Ising model on the simple cubic lattice, with J₁, J₂, J₄, J₅ and J₆

The infinite simple cubic lattice consists of the integer points (x, y, z), with metric R² = x² + y² + z². Each site has a spin σ = ±1, and H = Σ J σᵢσⱼ, counting each pair once, with couplings labelled by symmetry class.

class | R² | example | pairs per site
1 | 1 | (0,0,0) to (1,0,0) | 3
2 | 2 | (0,0,0) to (1,1,0) | 6
4 | 4 | (0,0,0) to (2,0,0) | 3
5 | 5 | (0,0,0) to (2,1,0) | 12
6 | 6 | (0,0,0) to (2,1,1) | 12

Bound the ground-state energy per site, E₀, for (J₁, J₂, J₄, J₅, J₆) = (3, 1, −1, 1, 1), (3, 1, −1, −1, −1), (5, 1, −1, −1, 1) and (−6, 2, 4, 3, 1).

With spatial averages C = ⟨σᵢσⱼ⟩, the energy per site is E = 3J₁C₁ + 6J₂C₂ + 3J₄C₄ + 12J₅C₅ + 12J₆C₆. An inequality that holds in every state of a small cluster can be averaged over all the cluster's symmetry images. That makes it a linear constraint on these moments in any configuration, periodic or not. Below, a, b, c, … are the values on a cluster's sites, in order, and brackets give the classes of their pairs. Each step adds a constraint that the last optimum violates, and minimizes E again. The steps were picked from a wider search, with the final certificate known.

For (3, 1, −1, 1, 1), E = 9C₁ + 6C₂ − 3C₄ + 12C₅ + 12C₆. Term by term, E ≥ −42 at the moments (C₁, C₂, C₄, C₅, C₆) = (−1, −1, 1, −1, −1).
On the right triangle a (0,0,0), b (2,1,0), c (0,0,1) [ac in class 1; ab in 5; bc in 6], ⟨(a+b+c)²⟩ = 3 + 2C₁ + 2C₅ + 2C₆ ≥ 1, as the sum is odd, so L₁ = 1 + C₁ + C₅ + C₆ ≥ 0. It was −2 at the last optimum; now linear programming gives E ≥ −24 at (1, −1, 1, −1, −1).
On the equilateral triangle a (1,0,0), b (0,1,0), c (0,0,1) [all pairs in class 2], (a+b+c)² ≥ 1 gives L₂ = 1 + 3C₂ ≥ 0. It was −2; now E ≥ −20 at (1, −1/3, 1, −1, −1).
On (0,0,0), (2,0,0), (0,1,1) [ac in 2; ab in 4; bc in 6], (b+c−a)² ≥ 1 gives L₃ = 1 − C₂ − C₄ + C₆ ≥ 0. It was −2/3; now E ≥ −18 at (1/3, −1/3, 1, −1, −1/3).
On (0,0,0), (2,1,0), (1,2,0) [bc in 2; ab, ac in 5], (a+b+c)² ≥ 1 gives L₄ = 1 + C₂ + 2C₅ ≥ 0. It was −4/3; now E ≥ −16 at (−1/3, −1/3, 1, −1/3, −1/3).
The certificate is E + 16 = 9L₁ + (5/2)L₂ + 3L₃ + (3/2)L₄, in which no term is negative. From above, a search of periodic cells suggests σ = −1 only where y + z ≡ 0 mod 2 (2-site cell). Per cell 4 of 6, 8 of 12, 0 of 6, 16 of 24 and 16 of 24 pairs are antiparallel, which matches the optimum, so E₀ = −16.
Relative to the ordering energy (a uniformly random configuration’s energy minus this one’s), 16, the gap went 163%, 50%, 25%, 13%, 0, and dropping one constraint reopens it to 75% (L₁), 31% (L₂), 13% (L₃) or 13% (L₄). For general couplings the multipliers are 3J₁ on L₁, (4J₂ + 8J₆ − J₁ − 4J₅)/2 on L₂, 12J₆ − 3J₁ on L₃, (12J₅ − 3J₁)/2 on L₄ and 3J₁ − 3J₄ − 12J₆ on (1 − C₄). Varying J₄ alone, the proof holds for J₄ ≤ −1.

For (3, 1, −1, −1, −1), E = 9C₁ + 6C₂ − 3C₄ − 12C₅ − 12C₆. With L₁ to L₄, E ≥ −38 at (−1, −1/3, 1, 1, 1).
On the sites of L₁, (a−b+c)² ≥ 1 gives L₅ = 1 + C₁ − C₅ − C₆ ≥ 0. It was −2; now E ≥ −20 at (1, −1/3, 1, 1, 1).
On the sites of L₃, (a−b+c)² ≥ 1 gives L₆ = 1 + C₂ − C₄ − C₆ ≥ 0. It was −4/3; now E ≥ −16 at (−1/3, −1/3, 1, 1, −1/3).
On the sites of L₄, (b+c−a)² ≥ 1 gives L₇ = 1 + C₂ − 2C₅ ≥ 0. It was −4/3; now E ≥ −14 at (−1, −1/3, 1, 1/3, −1/3).
On (0,0,0), (2,0,0), (0,1,0) [ac in 1; ab in 4; bc in 5], (a−b+c)² ≥ 1 gives L₈ = 1 + C₁ − C₄ − C₅ ≥ 0. It was −4/3, but (−1/3, −1/3, 1/3, 1/3, 1/3) still reaches −14.
On a (0,−1,0), b (0,0,0), c (2,0,0), d (0,1,0), e (2,0,1) [ab, bd, ce in 1; ad, bc in 4; ac, be, cd in 5; ae, de in 6], ⟨(a+b−c+d−e)²⟩ = 5 + 6C₁ − 6C₅ − 4C₆ ≥ 1, so L₉ = 2 + 3C₁ − 3C₅ − 2C₆ ≥ 0. It was −2/3, but (1/3, −1/3, −1/3, 1/3, 1) still reaches −14.
On (2,1,0), (1,2,0), (0,0,1) [ab in 2; ac, bc in 6], (a+b−c)² ≥ 1 gives L₁₀ = 1 + C₂ − 2C₆ ≥ 0. It was −4/3; now E ≥ −12 at (−1/9, −1/3, 1/3, 1/3, 1/3).
The certificate is E + 12 = 3L₆ + (3/2)L₇ + 3L₉ + (3/2)L₁₀. Take σ = +1 everywhere. Per cell 0 of 3, 0 of 6, 0 of 3, 0 of 12 and 0 of 12 pairs are antiparallel, and the moments are (1, 1, 1, 1, 1), so E₀ = −12.
Relative to the ordering energy, 12, the gap went 217%, 67%, 33%, 17%, 17%, 17%, 0, and dropping one constraint reopens it to 5.6% (L₆), 17% (L₇), 17% (L₉) or 17% (L₁₀).

For (5, 1, −1, −1, 1), E = 15C₁ + 6C₂ − 3C₄ − 12C₅ + 12C₆. With L₁ to L₁₀, E ≥ −27 at (−2/3, 1/3, −1/3, 2/3, −1).
On (0,0,0), (1,2,0), (2,0,1) [ab, ac in 5; bc in 6], (b+c−a)² ≥ 1 gives L₁₁ = 1 − 2C₅ + C₆ ≥ 0. It was −4/3; now E ≥ −89/4 at (−3/4, −1/3, 0, 1/4, −1/2).
On (0,0,0), (1,0,0), (0,1,0) [ab, ac in 1; bc in 2], (a+b+c)² ≥ 1 gives L₁₂ = 1 + 2C₁ + C₂ ≥ 0. It was −5/6; now E ≥ −58/3 at (−1/3, −1/3, 5/9, 1/9, −7/9).
On (1,2,0), (0,0,1), (2,1,2) [all pairs in class 6], (a+b+c)² ≥ 1 gives L₁₃ = 1 + 3C₆ ≥ 0. It was −4/3; now E ≥ −16 at (−5/9, 1/9, 1/9, 1/3, −1/3).
On a (0,−1,−1), b (1,0,0), c (2,0,0), d (1,1,0), e (0,0,1) [bc, bd in 1; be, cd in 2; ab, de in a further class 3, with R² = 3; ae, ce in 5; ac, ad in 6], ⟨(a+b+c+d−e)²⟩ = 5 + 4C₁ − 4C₅ + 4C₆ ≥ 1, so L₁₄ = 1 + C₁ − C₅ + C₆ ≥ 0. It was −2/9, but (−1/3, −1/3, 1/3, 1/3, −1/3) still reaches −16.
On a (0,−1,0), b (−1,0,0), c (0,0,0), d (1,0,0), e (0,1,0), f (0,0,2) [ac, bc, cd, ce in 1; ab, ad, be, de in 2; ae, bd, cf in 4; af, bf, df, ef in 5], ⟨(a+b+2c+d+e−f)²⟩ = 9 + 16C₁ + 8C₂ − 8C₅ ≥ 1, so L₁₅ = 1 + 2C₁ + C₂ − C₅ ≥ 0. It was −1/3; now E ≥ −14 at (−1/3, 0, 1/3, 1/3, −1/3).
On a (0,0,0), b (2,0,0), c (0,1,0), d (2,1,0), e (0,0,1), f (2,0,1), g (0,1,1), k (2,1,1) [ac, ae, bd, bf, cg, dk, eg, fk in 1; ag, bk, ce, df in 2; ab, cd, ef, gk in 4; ad, af, bc, be, ck, dg, ek, fg in 5; ak, bg, cf, de in 6], ⟨(a−b+c−d+e−f+g−k)²⟩ = 8 + 16C₁ + 8C₂ − 8C₄ − 16C₅ − 8C₆, so L₁₆ = 1 + 2C₁ + C₂ − C₄ − 2C₅ − C₆ ≥ 0. It was −1/3; now E ≥ −13 at (−2/3, 1/3, 1/3, 0, −1/3).
The certificate is E + 13 = 4L₁₃ + 3L₁₄ + 3L₁₅ + 3L₁₆. Take σ = −1 only where 2x + 2y + z ≡ 0, 1 mod 4 (4-site cell). Per cell 10 of 12, 8 of 24, 4 of 12, 24 of 48 and 32 of 48 pairs are antiparallel, which matches the optimum, so E₀ = −13.
Relative to the ordering energy, 13, the gap went 108%, 71%, 49%, 23%, 23%, 7.7%, 0, and dropping one constraint reopens it to 31% (L₁₃), 5.1% (L₁₄), 7.7% (L₁₅) or 7.7% (L₁₆). The simpler choice of σ = −1 only where y + z ≡ 0 mod 2 (2-site cell) has moments (−1/3, −1/3, 1, −1/3, −1/3), so the certificate's nonzero terms are L₁₄ = 2/3 and L₁₅ = 1/3, and it lies 3·(2/3) + 3·(1/3) = 3 above the lower bound.

For (−6, 2, 4, 3, 1), E = −18C₁ + 12C₂ + 12C₄ + 36C₅ + 12C₆. With L₁ to L₁₆, E ≥ −58 at (1, 1, −1, −1, −1/3).
On (0,0,0), (2,0,0), (1,2,0) [ab in 4; ac, bc in 5], (a+b+c)² ≥ 1 gives L₁₇ = 1 + C₄ + 2C₅ ≥ 0. It was −2; now E ≥ −42 at (1, −1/3, −1/3, −1/3, −1/3).
On the centred square a (0,−1,0), b (−1,0,0), c (0,0,0), d (1,0,0), e (0,1,0) [ac, bc, cd, ce in 1; ab, ad, be, de in 2; ae, bd in 4], ⟨(a+b−c+d+e)²⟩ = 5 − 8C₁ + 8C₂ + 4C₄ ≥ 1, so L₁₈ = 1 − 2C₁ + 2C₂ + C₄ ≥ 0. It was −2; now E ≥ −38 at (1, 1/3, 1/3, −2/3, −1/3).
On a (1,−1,0), b (0,0,0), c (1,0,0), d (2,0,0), e (0,1,0), f (2,1,0), g (1,0,2), add these lines, whose means follow the arrows:
  be + df − (ac + bc + cd) → −C₁
  ab + ad − (ce + cf) → 0, in class 2
  bd + ef − cg → C₄
  ae + af + ag + bf + bg + de + dg → 7C₅
  eg + fg → 2C₆
Over 2⁷ states the least sum is −3, so L₁₉ = 3 − C₁ + C₄ + 7C₅ + 2C₆ ≥ 0. It was −3; now E ≥ −118/5 at (1, 14/15, −13/15, −1/15, −1/3).
On (0,0,0), (1,0,0), (2,0,0) [ab, bc in 1; ac in 4], (a−b+c)² ≥ 1 gives L₂₀ = 1 − 2C₁ + C₄ ≥ 0. It was −28/15; now E ≥ −68/3 at (2/9, 0, −5/9, −2/9, −1/3).
On a (1,−1,−1), b (0,0,−1), c (2,0,−1), d (1,1,−1), e (0,−1,0), f (2,−1,0), g (0,0,0), k (1,0,0), l (2,0,0), m (0,1,0), o (2,1,0), p (1,−1,1), r (0,0,1), s (2,0,1), t (1,1,1), add:
  −9(bg + cl + eg + fl + gm + gr + lo + ls) → −72C₁
  10(be + bm + cf + co + er + fs + mr + os) + 4(ab + ac + ae + af + bd + cd + dm + do + ep + fp + mt + ot + pr + ps + rt + st) − 4(ak + bk + ck + dk + ek + fk + km + ko + kp + kr + ks + kt) → 96C₂
  10(br + cs + em + fo) + 4(ad + ap + dt + pt) − 2(bc + ef + mo + rs) − 12gl → 36C₄
  9(bl + cg + el + fg + go + gs + lm + lr) → 72C₅
  4(am + ao + ar + as + bp + bt + cp + ct + de + df + dr + ds + et + ft + mp + op) − 2(bf + bo + ce + cm + es + fr + ms + or) → 48C₆
  4(at + dp) − 2(bs + cr + eo + fm) → 0, in a further class 7, with R² = 8
Over 2¹⁵ states the least sum is −60, so L₂₁ = 5 − 6C₁ + 8C₂ + 3C₄ + 6C₅ + 4C₆ ≥ 0. It was −2/3; now E ≥ −22 at (1/3, 0, −1/3, −1/3, 0).
The certificate is E + 22 = L₁₇ + 2L₁₈ + 4L₁₉ + 2L₂₀ + L₂₁. Take σ = −1 only where y − z ≡ 0, 1 mod 4 (4-site cell). Per cell 4 of 12, 12 of 24, 8 of 12, 32 of 48 and 24 of 48 pairs are antiparallel, which matches the optimum, so E₀ = −22.
Relative to the ordering energy, 22, the gap went 164%, 91%, 73%, 7.3%, 3.0%, 0, and dropping one constraint reopens it to 2.3% (L₁₇), 1.7% (L₁₈), 41% (L₁₉), 7.3% (L₂₀) or 3.0% (L₂₁). As C₅ = −1/3 − (1/6)L₁₇ + (2/3)L₁₈ + (1/3)L₁₉ − (1/3)L₂₀ − (1/6)L₂₁, any configuration within ε of E₀ has −1/3 − (1/6)ε ≤ C₅ ≤ −1/3 + (1/3)ε.

The searches whose results were kept took 2 s.